Two-electron density-matrix bounds for FNP⁺ with F–N–P at 105°, (8e, 8o)

The model geometry is linear, with these bond lengths in Å: N–F 1.25; P–N 1.48. From there the angle F–N–P is set to 105°. H is the Coulomb Hamiltonian of 8 electrons in the 8 natural orbitals of a ¹A′ CASSCF/cc-pVDZ solution, with 11 inner orbitals (9 a′, 2 a″) kept full. This finite model is defined by its integrals in double precision, and its lower bounds say nothing about the continuum.

Orbitals (Cs labels; main atomic weights):
1 (a′): σ(N–F, P–N); N 2s 49%, P 3p 29%
2 (a′): σ(N–F); F 2p 53%, N 2p 39%
3 (a′): on N; N 2p 66%, N 2s 17%
4 (a″): π(P–N); N 2p 55%, P 3p 42%
5 (a″): π*(P–N); P 3p 51%, N 2p 41%
6 (a′): nonbonding; P 3p 50%, N 2p 18%, non-valence 19%
7 (a′): σ*(N–F); N 2p 40%, F 2p 26%
8 (a′): σ*(P–N); P 3p 50%, N 2s 15%, non-valence 13%

The determinant Φ with occupations |22220000⟩ lies at −494.1028 hartree. E is H's lowest singlet eigenvalue, in millihartree (mEh) from there, and −E will be called the correlation energy. How closely does each positivity condition bound E, and what does it forbid?

Energy bounds are rounded outwards (lower ones down, upper ones up). The gaps and percentages that follow come from the printed numbers, and are rounded down where marked ≥.

⟨H⟩ is linear in the one- and two-electron density matrices (the moments), so its minimum under conditions that every state obeys is a lower bound, here certified in interval arithmetic. The minimizing moments are called the optimum. With annihilators a, occupations n = a†a and their total N, ⟨B†B⟩ ≥ 0 for any linear combination B of monomials aa (D), a†a† (Q) or a†a (G). For aaa (T1) or a†aa (T2), the three-electron terms cancel in ⟨B†B + BB†⟩ ≥ 0. The moments are spin-invariant, and obey the sum rules ⟨X(N − 8)⟩ = ⟨XS_z⟩ = 0 for X = 1 or a†a. So the 8 electrons form 10 singlet and 18 triplet pairs, as do the 8 holes. The 616 distinct moments fill blocks of these sizes.
operators | A′ | A″
D, Q, spin 0 | 24 | 12
D, Q, spin 1 | 16 | 12
G, spin 0 | 40 | 24
G, spin 1 | 40 | 24
T1, spin 1/2 | 94 | 74
T1, spin 3/2 | 26 | 30
T2, spin 1/2 | 288 | 224
T2, spin 3/2 | 120 | 104

H couples Φ by V = 159 mEh to a function with occupations |22202000⟩ that lies Δ = 751 above it, so those two alone reach about Δ/2 − √(V² + Δ²/4) = −32. Full CI (924 ¹A′ functions) gives a state Ψ with the leading weights |22220000⟩ 0.915, |22202000⟩ 0.021, |22111100⟩ 0.015, |22020200⟩ 0.0099, |20220020⟩ 0.0054, |12211001⟩ 0.0048 and occupations 1.982, 1.966, 1.947, 1.926, 0.077, 0.053, 0.029, 0.020. Ψ proves E ≤ −151.531 and is numerically exact, so a lower bound's gap to that is its own slack. Among cheaper upper bounds, CISD (87 functions) gives −138.9, CISDT (299 functions) gives −140.7 and CISDTQ (625 functions) gives −151.01.

In the ladder, Pauli caps each spin orbital at one electron. An eigenvalue is the least value of a condition's mean square over B with coefficients of norm 1, and the last column has those below −10⁻⁵ of the next two conditions, at each optimum.
conditions | E ≥ | gap | gap over −E | seconds | eigenvalues
D | −4821 | 4669.469 | 3082% | 0.4 | Q −2.9, G −12
D+Pauli | −2805 | 2653.469 | 1751% | 0.3 | Q −1.0, G −5.3
DQ | −1060 | 908.469 | 600% | 0.4 | G −2.0, T1 −0.33
DG | −179.9 | 28.369 | 19% | 0.5 | Q −0.052, T1 −0.048
DQG | −171.49 | 19.959 | 13% | 0.6 | T1 −0.0099, T2 −0.014
DQG+T1 | −158.39 | 6.859 | 4.5% | 1.0 | T2 −0.0033
DQG+T2 | −152.428 | 0.897 | 0.59% | 8.3 | –
DQG+T1+T2 | −152.428 | 0.897 | 0.59% | 8.7 | –

D alone lets orbital 2 [σ(N–F)] hold 3.80 electrons, and Pauli closes 43% of the D gap.

The D+Pauli optimum violates Q, for example on orbitals 1 [σ(N–F, P–N)] and 2 [σ(N–F)]. Take B₁ = a†₂↑a†₂↓ and B₂ = a†₁↑a†₁↓.
rounded mean of | Ψ | D+Pauli
B₁†B₁ = (1−n₂↑)(1−n₂↓) = 1 − n₂↑ − n₂↓ + n₂↑n₂↓ | 0.012 | 0.589
B₂†B₂ = (1−n₁↑)(1−n₁↓) = 1 − n₁↑ − n₁↓ + n₁↑n₁↓ | 0.002 | 0.425
B₁†B₂ = a₂↓a₂↑a†₁↑a†₁↓ = a†₁↑a†₁↓a₂↓a₂↑ | 0.002 | −1.390
In the last column the cross term's size exceeds the Cauchy–Schwarz limit √(0.589×0.425) = 0.500. For B = B₁ + B₂, ⟨B†B⟩ = 0.589 + 0.425 − 2×1.390 = −1.766, against 0.018 in Ψ. In all, Q closes 66% of the D+Pauli gap. Imposing this 2×2 block alone gives E ≥ −2692, or 6.5% of the gain from Q. All of Q on these 2 orbitals gives E ≥ −2475, or 19% of that gain.

The DQ optimum violates G, for example on orbitals 1 [σ(N–F, P–N)] and 2 [σ(N–F)]. Take B₁ = a†₂↑a₁↓ and B₂ = a†₁↑a₂↓.
rounded mean of | Ψ | DQ
B₁†B₁ = n₁↓(1−n₂↑) = n₁↓ − n₁↓n₂↑ | 0.015 | −0.030
B₂†B₂ = (1−n₁↑)n₂↓ = n₂↓ − n₁↑n₂↓ | 0.007 | −0.033
B₁†B₂ = a†₁↓a₂↑a†₁↑a₂↓ = −a†₁↑a†₁↓a₂↓a₂↑ | −0.002 | 0.138
The last column's −0.033 for B₂ is already impossible, and the cross term makes it worse. For B = B₁ − B₂, ⟨B†B⟩ = −0.030 − 0.033 − 2×0.138 = −0.339, against 0.026 in Ψ. In all, G closes 98% of the DQ gap. Imposing this 2×2 block alone gives E ≥ −1056, or 0.5% of the gain from G. All of G on these 2 orbitals gives E ≥ −1049, or 1.2% of that gain.

The DG optimum violates Q, for example on orbitals 3 [on N], 4 [π(P–N)] and 5 [π*(P–N)]. Take B₁ = a†₅↑a†₅↓, B₂ = a†₄↑a†₄↓ and B₃ = a†₃↑a†₃↓.
rounded mean of | Ψ | DG
B₁†B₁ = (1−n₅↑)(1−n₅↓) = 1 − n₅↑ − n₅↓ + n₅↑n₅↓ | 0.948 | 0.946
B₂†B₂ = (1−n₄↑)(1−n₄↓) = 1 − n₄↑ − n₄↓ + n₄↑n₄↓ | 0.023 | 0.025
B₃†B₃ = (1−n₃↑)(1−n₃↓) = 1 − n₃↑ − n₃↓ + n₃↑n₃↓ | 0.014 | 0.014
B₁†B₂ = a₅↓a₅↑a†₄↑a†₄↓ = a†₄↑a†₄↓a₅↓a₅↑ | −0.146 | −0.158
B₁†B₃ = a₅↓a₅↑a†₃↑a†₃↓ = a†₃↑a†₃↓a₅↓a₅↑ | −0.033 | −0.063
B₂†B₃ = a₄↓a₄↑a†₃↑a†₃↓ = a†₃↑a†₃↓a₄↓a₄↑ | 0.007 | −0.009
For B = B₁ + 4B₂ + 3B₃, the last column gives ⟨B†B⟩ = 0.946 + 16×0.025 + 9×0.014 − 8×0.158 − 6×0.063 − 24×0.009 = −0.386, against 0.244 in Ψ. In all, Q closes 30% of the DG gap. Imposing this 3×3 block alone gives E ≥ −179.5, or 4.8% of the gain from Q. All of Q on these 3 orbitals gives E ≥ −179.5, or 4.8% of that gain.

The DQG optimum violates T1, for example on orbitals 3 [on N], 5 [π*(P–N)], 6 [nonbonding] and 7 [σ*(N–F)]. Take B₁ = a₇↑a₅↑a₃↑ and B₂ = a₆↑a₅↑a₃↑ (braces are anticommutators).
rounded mean of | Ψ | DQG
{B₁†, B₁} = n₃↑n₅↑n₇↑ + (1−n₃↑)(1−n₅↑)(1−n₇↑) = 1 − n₃↑ − n₅↑ − n₇↑ + n₃↑n₅↑ + n₃↑n₇↑ + n₅↑n₇↑ | 0.0187 | 0.0220
{B₂†, B₂} = n₃↑n₅↑n₆↑ + (1−n₃↑)(1−n₅↑)(1−n₆↑) | 0.0022 | 0.0002
{B₁†, B₂} = [n₃↑n₅↑ − (1−n₃↑)(1−n₅↑)]a†₇↑a₆↑ = −(1 − n₃↑ − n₅↑)a†₇↑a₆↑ | 0.0046 | 0.0063
In the last column the cross term's size exceeds the Cauchy–Schwarz limit √(0.0220×0.0002) = 0.0021. For B = B₁ − 3B₂, ⟨B†B + BB†⟩ = 0.0220 + 9×0.0002 − 6×0.0063 = −0.0140, against 0.0109 in Ψ. In all, T1 closes 66% of the DQG gap. Imposing this 2×2 block alone gives E ≥ −171.43, or 0.5% of the gain from T1. All of T1 on these 4 orbitals gives E ≥ −171.39, or 0.8% of that gain.

The DQG optimum violates T2, for example on orbitals 4 [π(P–N)], 5 [π*(P–N)] and 6 [nonbonding]. Take B₁ = a†₄↓a₅↑a₄↑ and B₂ = a†₆↓a₆↑a₅↑.
rounded mean of | Ψ | DQG
{B₁†, B₁} = n₄↑(1−n₄↓)n₅↑ + (1−n₄↑)n₄↓(1−n₅↑) = n₄↓ − n₄↑n₄↓ + n₄↑n₅↑ − n₄↓n₅↑ | 0.0041 | 0.0036
{B₂†, B₂} = n₅↑n₆↑(1−n₆↓) + (1−n₅↑)(1−n₆↑)n₆↓ | 0.0082 | 0.0026
{B₁†, B₂} = −[n₅↑ + (1−n₅↑)]a†₄↑a†₆↓a₆↑a₄↓ = −a†₄↑a†₆↓a₆↑a₄↓ | −0.0025 | −0.0049
In the last column the cross term's size exceeds the Cauchy–Schwarz limit √(0.0036×0.0026) = 0.0031. For B = B₁ + B₂, ⟨B†B + BB†⟩ = 0.0036 + 0.0026 − 2×0.0049 = −0.0036, against 0.0073 in Ψ. In all, T2 closes 96% of the DQG gap. Imposing this 2×2 block alone gains next to nothing. All of T2 on these 3 orbitals gives E ≥ −171.46, or 0.2% of the gain from T2.

T2 closes 87% of the DQG+T1 gap. Its eigenvalue −0.0033 at that optimum belongs to B = 0.53 n₅↑a₄↑ + 0.27 n₅↓a₄↑ + 0.26 a†₅↓a₅↑a₄↓ + 0.19 a†₆↑a₅↑a₃↑ − 0.19 a†₄↓a₅↓a₅↑ + …

The optima's moments, here and above, are uncertified. In this selection, n with no arrow counts both spins, and S is an orbital's spin.
rounded mean of | Ψ | DQG+T1+T2 | DQG+T1 | DQG | DQ
n₁ | 1.982 | 1.982 | 1.981 | 1.976 | 1.680
n₂ | 1.966 | 1.966 | 1.965 | 1.962 | 1.674
n₃ | 1.947 | 1.945 | 1.940 | 1.935 | 1.654
n₄ | 1.926 | 1.925 | 1.919 | 1.913 | 1.682
n₅ | 0.077 | 0.078 | 0.083 | 0.091 | 0.318
n₆ | 0.053 | 0.055 | 0.059 | 0.063 | 0.344
n₇ | 0.029 | 0.029 | 0.032 | 0.034 | 0.324
n₈ | 0.020 | 0.020 | 0.022 | 0.026 | 0.323
a†₅↑a†₅↓a₄↓a₄↑ | −0.146 | −0.146 | −0.151 | −0.154 | −0.424
a†₆↑a†₆↓a₃↓a₃↑ | −0.102 | −0.104 | −0.110 | −0.127 | −0.326
a†₇↑a†₇↓a₂↓a₂↑ | −0.076 | −0.076 | −0.076 | −0.083 | −0.170
S₄·S₅ | −0.014 | −0.014 | −0.015 | −0.014 | −0.004
S₃·S₆ | −0.012 | −0.012 | −0.012 | −0.011 | −0.040

So −152.428 ≤ E ≤ −151.531. CISD provably holds at least 138.9/171.49 ≥ 80.9% of the correlation energy by DQG, and 138.9/152.428 ≥ 91.1% by DQG+T1+T2.